A two-dimensional donor in a magnetic field: moment bounds

In effective atomic units H = ½(p + A)² − 1/r in the continuum plane, with A_φ = 0.1r and no spin. Enclose E, the lowest level that goes as e^(imφ) with m = −4.

Bounds are rounded outwards (lower ones down, upper ones up). Gaps and percentages come from the printed numbers.

The radial potential is 8/r² − 1/r − 0.4 + 0.005r². Without the charge, the lowest radial function is g = r⁴ exp(−0.05r²), at 0.1. Write E = 0.1 − b. Then b > 0, and dropping the r² term gives b ≤ 85/162.

The true radial function ψ is positive, so μⱼ = ∫rʲgψ dr are moments of a positive measure. Testing the equation against rʲg gives (b + 0.1j)μⱼ₊₁ = μⱼ + ½j(j + 8)μⱼ₋₁. From μ₀ = 1,
  μ₁ = 1/b
  μ₂ = (μ₁ + (9/2)μ₀)/(b + 0.1) = (10 + 45b)/[b(1 + 10b)]
  μ₃ = (μ₂ + 10μ₁)/(b + 0.2) = (100 + 725b)/[b(1 + 10b)(1 + 5b)]
  μ₄ = (μ₃ + (33/2)μ₂)/(b + 0.3) = (2650 + 22925b + 37125b²)/[b(1 + 10b)(1 + 5b)(3 + 10b)]
  μ₅ = (μ₄ + 24μ₃)/(b + 0.4) = (49250 + 495625b + 1055625b²)/[b(1 + 10b)(1 + 5b)(3 + 10b)(2 + 5b)]
  μ₆ = (μ₅ + (65/2)μ₄)/(b + 0.5) = (443000 + 4832750b + 14388125b² + 12065625b³)/[b(1 + 10b)(1 + 5b)(3 + 10b)(2 + 5b)(1 + 2b)]

So every Hankel determinant of the moments is positive. Each is cleared of positive factors here, and solved within the interval left so far.
  μ₀μ₂ − μ₁²: −1 + 45b² > 0, so b ≥ 0.14907.
  μ₁μ₃ − μ₂²: 13 + 29b − 405b² > 0, so b ≤ 0.21851.
  3×3, from μ₀ to μ₄: 14 + 293b − 1530b² − 37470b³ − 24000b⁴ + 1022750b⁵ + 2430000b⁶ > 0, so b ≥ 0.15962.
  3×3, from μ₁ to μ₅: −392 − 6438b + 117197b² + 2113050b³ + 4473300b⁴ − 59975750b⁵ − 320023750b⁶ − 437400000b⁷ > 0, so b ≤ 0.16175.
  4×4, from μ₀ to μ₆: 692 + 55180b + 2026597b² + 36639140b³ + 247465020b⁴ − 1038193480b⁵ − 24294683200b⁶ − 106656793000b⁷ + 169549920000b⁸ + 3014016150000b⁹ + 10649372437500b¹⁰ + 16437487500000b¹¹ + 9622800000000b¹² > 0, so b ≥ 0.16036.

To illustrate, take b a little off the final result. At b = 0.159, μ₁ to μ₄ are 6.28931, 41.6576, 291.227 and 2131.98, and the matrix from μ₀ has pivots 1.00, 2.10 and −9.8. At b = 0.162, μ₁ to μ₅ are 6.172840, 40.73603, 283.0509, 2067.522 and 15766.45, and the matrix from μ₁ has pivots 6.17, 14.2 and −14. So both are excluded.

Exact root isolation continues this, with abs(b) taken at the last upper bound:
last moment | degree in b | b ≥ | b ≤ | gap/abs(b) | seconds
μ₂ | 2 | 0.14 | 0.53 | 2.4 | <0.001
μ₃ | 2 | 0.149 | 0.219 | 0.44 | <0.001
μ₄ | 6 | 0.159 | 0.219 | 0.37 | 0.002
μ₅ | 7 | 0.1596 | 0.1618 | 0.014 | 0.003
μ₆ | 12 | 0.1603 | 0.1618 | 0.0094 | 0.006
μ₇ | 14 | 0.16036 | 0.16048 | 7.5e-4 | 0.007
μ₈ | 20 | 0.160412 | 0.160472 | 3.7e-4 | 0.01
μ₉ | 22 | 0.1604123 | 0.1604183 | 3.7e-5 | 0.02
μ₁₀ | 30 | 0.1604152 | 0.1604183 | 1.9e-5 | 0.04
μ₁₁ | 33 | 0.16041524 | 0.16041559 | 2.2e-6 | 0.04
μ₁₂ | 42 | 0.16041542 | 0.16041559 | 1.1e-6 | 0.1
μ₁₃ | 45 | 0.160415422 | 0.160415444 | 1.4e-7 | 0.2
So −0.060415444 ≤ E ≤ −0.060415422. First-order theory gives b ≈ √0.1·Γ(9/2)/Γ(5) ≈ 0.15326, which understates the binding by 4.5%.